Testing the correlations of five spins 1/2

Let Cᵢⱼ = 4⟨Sᵢ·Sⱼ⟩, with ħ = 1. Does any state have these values?
  (a) C₁₂ = −1.2, C₁₃ = −0.1, C₁₄ = −0.7, C₁₅ = −1.8, C₂₃ = −0.5, C₂₄ = 0.9, C₂₅ = 0, C₃₄ = −2, C₃₅ = −0.4, C₄₅ = −0.4
  (b) C₁₂ = −1.3, C₁₃ = 0, C₁₄ = −1.8, C₁₅ = 0, C₂₃ = 0.6, C₂₄ = 0, C₂₅ = −0.6, C₃₄ = −0.1, C₃₅ = −1.8, C₄₅ = 0
  (c) C₁₂ = −0.4, C₁₃ = −0.5, C₁₄ = −0.8, C₁₅ = −1.1, C₂₃ = −0.7, C₂₄ = −0.3, C₂₅ = −0.4, C₃₄ = −1.7, C₃₅ = −0.5, C₄₅ = 0.3

(a) Each lies in a pair's range, [−3, 1]. The total spin S of a group fixes Σ Sᵢ·Sⱼ over its pairs at [S(S+1) − Σ s(s+1)]/2, and two groups with largest spins a ≥ b have a scalar product of at least −b(a + 1). So sums of C have floors, which the tables test on each group of sites.

For three sites, the sum over all pairs is at least 4·(3/4 − 3·(3/4))/2, at S = 1/2. The sum from each site in turn to the rest, such as C₁₂ + C₁₃, is at least 4·(−1/2)·2.
sites | all pairs ≥ −3 | each site with the rest ≥ −4
1 2 3 | −1.8 | −1.3, −1.7, −0.6
1 2 4 | −1 | −1.9, −0.3, 0.2
1 2 5 | −3 | −3, −1.2, −1.8
1 3 4 | −2.8 | −0.8, −2.1, −2.7
1 3 5 | −2.3 | −1.9, −0.5, −2.2
1 4 5 | −2.9 | −2.5, −1.1, −2.2
2 3 4 | −1.6 | 0.4, −2.5, −1.1
2 3 5 | −0.9 | −0.5, −0.9, −0.4
2 4 5 | 0.5 | 0.9, 0.5, −0.4
3 4 5 | −2.8 | −2.4, −2.4, −0.8

For four sites, the sum over all pairs is at least 4·(0 − 4·(3/4))/2, at S = 0. The sum from each site in turn to the rest, such as C₁₂ + C₁₃ + C₁₄, is at least 4·(−1/2)·(5/2). The three ways of splitting them into two pairs give sums such as C₁₃ + C₁₄ + C₂₃ + C₂₄, of at least 4·(−1)·2.
sites | all pairs ≥ −6 | each site with the rest ≥ −5 | two against two ≥ −8
1 2 3 4 | −3.6 | −2, −0.8, −2.6, −1.8 | −0.4, −4.4, −2.4
1 2 3 5 | −4 | −3.1, −1.7, −1, −2.2 | −2.4, −3.9, −1.7
1 2 4 5 | −3.2 | −3.7, −0.3, −0.2, −2.2 | −1.6, −2.5, −2.3
1 3 4 5 | −5.4 | −2.6, −2.5, −3.1, −2.6 | −4.9, −4.3, −1.6
2 3 4 5 | −2.4 | 0.4, −2.9, −1.5, −0.8 | −1.5, −2.9, −0.4

For five sites, the sum over all pairs is at least 4·(3/4 − 5·(3/4))/2, at S = 1/2. The sum from each site in turn to the rest, such as C₁₂ + C₁₃ + C₁₄ + C₁₅, is at least 4·(−1/2)·3.
sites | all pairs ≥ −6 | each site with the rest ≥ −6
1 2 3 4 5 | −6.2 | −3.8, −0.8, −3, −2.2, −2.6

So no state has them: C₁₂ + C₁₃ + C₁₄ + C₁₅ + C₂₃ + C₂₄ + C₂₅ + C₃₄ + C₃₅ + C₄₅ = −1.2 − 0.1 − 0.7 − 1.8 − 0.5 + 0.9 − 2 − 0.4 − 0.4 = −6.2 is 3.3% beyond its floor.

(b) Each lies in a pair's range, [−3, 1].

sites | all pairs ≥ −3 | each site with the rest ≥ −4
1 2 3 | −0.7 | −1.3, −0.7, 0.6
1 2 4 | −3.1 | −3.1, −1.3, −1.8
1 2 5 | −1.9 | −1.3, −1.9, −0.6
1 3 4 | −1.9 | −1.8, −0.1, −1.9
1 3 5 | −1.8 | 0, −1.8, −1.8
1 4 5 | −1.8 | −1.8, −1.8, 0
2 3 4 | 0.5 | 0.6, 0.5, −0.1
2 3 5 | −1.8 | 0, −1.2, −2.4
2 4 5 | −0.6 | −0.6, 0, −0.6
3 4 5 | −1.9 | −1.9, −0.1, −1.8

So no state has them: C₁₂ + C₁₄ + C₂₄ = −1.3 − 1.8 = −3.1 is 3.3% beyond its floor.

(c) Each lies in a pair's range, [−3, 1].

sites | all pairs ≥ −3 | each site with the rest ≥ −4
1 2 3 | −1.6 | −0.9, −1.1, −1.2
1 2 4 | −1.5 | −1.2, −0.7, −1.1
1 2 5 | −1.9 | −1.5, −0.8, −1.5
1 3 4 | −3 | −1.3, −2.2, −2.5
1 3 5 | −2.1 | −1.6, −1, −1.6
1 4 5 | −1.6 | −1.9, −0.5, −0.8
2 3 4 | −2.7 | −1, −2.4, −2
2 3 5 | −1.6 | −1.1, −1.2, −0.9
2 4 5 | −0.4 | −0.7, 0, −0.1
3 4 5 | −1.9 | −2.2, −1.4, −0.2

For four sites, the sum over all pairs is at least 4·(0 − 4·(3/4))/2, at S = 0. The sum from each site in turn to the rest, such as C₁₂ + C₁₃ + C₁₄, is at least 4·(−1/2)·(5/2). The three ways of splitting them into two pairs give sums such as C₁₃ + C₁₄ + C₂₃ + C₂₄, of at least 4·(−1)·2.
sites | all pairs ≥ −6 | each site with the rest ≥ −5 | two against two ≥ −8
1 2 3 4 | −4.4 | −1.7, −1.4, −2.9, −2.8 | −2.3, −3.6, −2.9
1 2 3 5 | −3.6 | −2, −1.5, −1.7, −2 | −2.7, −2.7, −1.8
1 2 4 5 | −2.7 | −2.3, −1.1, −0.8, −1.2 | −2.6, −1.5, −1.3
1 3 4 5 | −4.3 | −2.4, −2.7, −2.2, −1.3 | −4.1, −3, −1.5
2 3 4 5 | −3.3 | −1.4, −2.9, −1.7, −0.6 | −2.9, −2.5, −1.2

For five sites, the sum over all pairs is at least 4·(3/4 − 5·(3/4))/2, at S = 1/2. The sum from each site in turn to the rest, such as C₁₂ + C₁₃ + C₁₄ + C₁₅, is at least 4·(−1/2)·3.
sites | all pairs ≥ −6 | each site with the rest ≥ −6
1 2 3 4 5 | −6.1 | −2.8, −1.8, −3.4, −2.5, −1.7

So no state has them: C₁₂ + C₁₃ + C₁₄ + C₁₅ + C₂₃ + C₂₄ + C₂₅ + C₃₄ + C₃₅ + C₄₅ = −0.4 − 0.5 − 0.8 − 1.1 − 0.7 − 0.3 − 0.4 − 1.7 − 0.5 + 0.3 = −6.1 is 1.7% beyond its floor.